Temple and Schur bounds for Cr₃Cu₂ as an open chain of 5

Sites 1, 5 are Cu²⁺ (s = 1/2); sites 2, 3, 4 are Cr³⁺ (s = 3/2). H = Σ J Sᵢ·Sⱼ over 4 bonds (model values, cm⁻¹):
J = 10 on 1–2, 4–5
J = 4 on 2–3, 3–4
Bound E(S), the lowest energy of total spin S, and find the ground state's spin.

Bounds are rounded outwards (lower ones down, upper ones up), and the terms of Schur's sum are rounded up. Errors and differences come from the printed numbers.

With S(…) summing spins, H is H₀ = 10 S₁·S₂ + 10 S₄·S₅ + 4 S(1,2,4,5)·S₃ plus V = −4 S₁·S₃ − 4 S₃·S₅. If S(1,2), S(4,5) and S(1,2,4,5) have spins a, b and c, H₀ has Kambe's levels ε = 5 a(a+1) + 5 b(b+1) − 2 c(c+1) + 2 S(S+1) − 52.5. Piece by piece,
  −4 S₁·S₃ ≥ −4×(1/2)×(3/2) = −3
  −4 S₃·S₅ ≥ −4×(3/2)×(1/2) = −3
So V ≥ −3 − 3 = −6.

By Weyl, a sector's nth level is at least its nth ε − 6; ρ is this bound for n = 2. Its first Kambe state has ⟨H⟩ = η ≥ E, where each bond of V adds J × projection factors × the dot product of the groups it joins. V's squared elements w to other states follow from 6j symbols, and only nonzero ones are listed. Temple gives E ≥ η − Σw/(ρ − η) if η < ρ. The Schur complement gives E ≥ L if L < ρ and Σ w/(ε − 6 − L) ≤ η − L.

S = 1/2, 8 multiplets: (a, b, c) = (1, 1, 2) at ε = −43, (1, 1, 1) at −35, (1, 2, 2) at −23, (2, 1, 2) at −23, …
  η = −43 − 4×(−1/8)×(−9/2) − 4×(−1/8)×(−9/2) = −47.5, and ρ = −41.
  To (1, 2, 2) at −23: w = 4²×81/256 = 5.0625
  To (2, 1, 2) at −23: w = 4²×81/256 = 5.0625
  To (1, 2, 1) at −15: w = 4²×1/256 = 0.0625
  To (2, 1, 1) at −15: w = 4²×1/256 = 0.0625
  Temple: E ≥ −47.5 − 10.25/6.5 ≥ −49.077, worse than Weyl's −49.
  Schur: L = −48.037 works, as 5.0625/19.037 + 5.0625/19.037 + 0.0625/27.037 + 0.0625/27.037 ≤ 0.266 + 0.266 + 0.0024 + 0.0024 = 0.5368 ≤ 0.537.

S = 3/2, 13 multiplets: (a, b, c) = (1, 1, 2) at ε = −37, (1, 1, 1) at −29, (1, 2, 3) at −29, (2, 1, 3) at −29, …
  η = −37 − 4×(−1/8)×(−3) − 4×(−1/8)×(−3) = −40, and ρ = −35.
  To (1, 2, 3) at −29: w = 4²×63/160 = 6.3
  To (2, 1, 3) at −29: w = 4²×63/160 = 6.3
  To (1, 2, 2) at −17: w = 4²×9/64 = 2.25
  To (2, 1, 2) at −17: w = 4²×9/64 = 2.25
  To (1, 2, 1) at −9: w = 4²×1/80 = 0.2
  To (2, 1, 1) at −9: w = 4²×1/80 = 0.2
  Temple: E ≥ −40 − 17.5/5 ≥ −43.500, worse than Weyl's −43.
  Schur: L = −42.041 works, as 6.3/7.041 + 6.3/7.041 + 2.25/19.041 + 2.25/19.041 + 0.2/27.041 + 0.2/27.041 ≤ 0.8948 + 0.8948 + 0.1182 + 0.1182 + 0.0074 + 0.0074 = 2.0408 ≤ 2.041.

Diagonalization certifies −47.87067 ≤ E(1/2) ≤ −47.87066. Errors from that upper end, relative to η − E ≈ −47.5 + 47.87066 = 0.37066, with Schur and Ritz keeping the lowest Kambe states exactly:
  Weyl: ≥ −49 (305%)
  Temple: ≥ −49.077 (325%)
  1 to 2 states: ≥ −48.037 (45%), ≤ −47.5 (100%)
  4 states: ≥ −47.8726 (0.52%), ≤ −47.8633 (2.0%)
  6 states: ≥ −47.8725 (0.50%), ≤ −47.8642 (1.7%)
  7 states: ≥ −47.87067 (<0.01%), ≤ −47.87066 (<0.01%)
Second-order perturbation theory, −47.5 − 5.0625/20 − 5.0625/20 − 0.0625/28 − 0.0625/28 ≈ −48.011, is too low by 38% of η − E.

For other spins Weyl gives E(5/2) ≥ −33 from (1, 1, 2), E(7/2) ≥ −19 from (1, 1, 2), E(9/2) ≥ 7 from (1, 2, 3), and no less for the rest. So S = 1/2 is lowest, by between −42.041 + 47.87066 = 5.82966 and −40 + 47.87067 = 7.87067 cm⁻¹.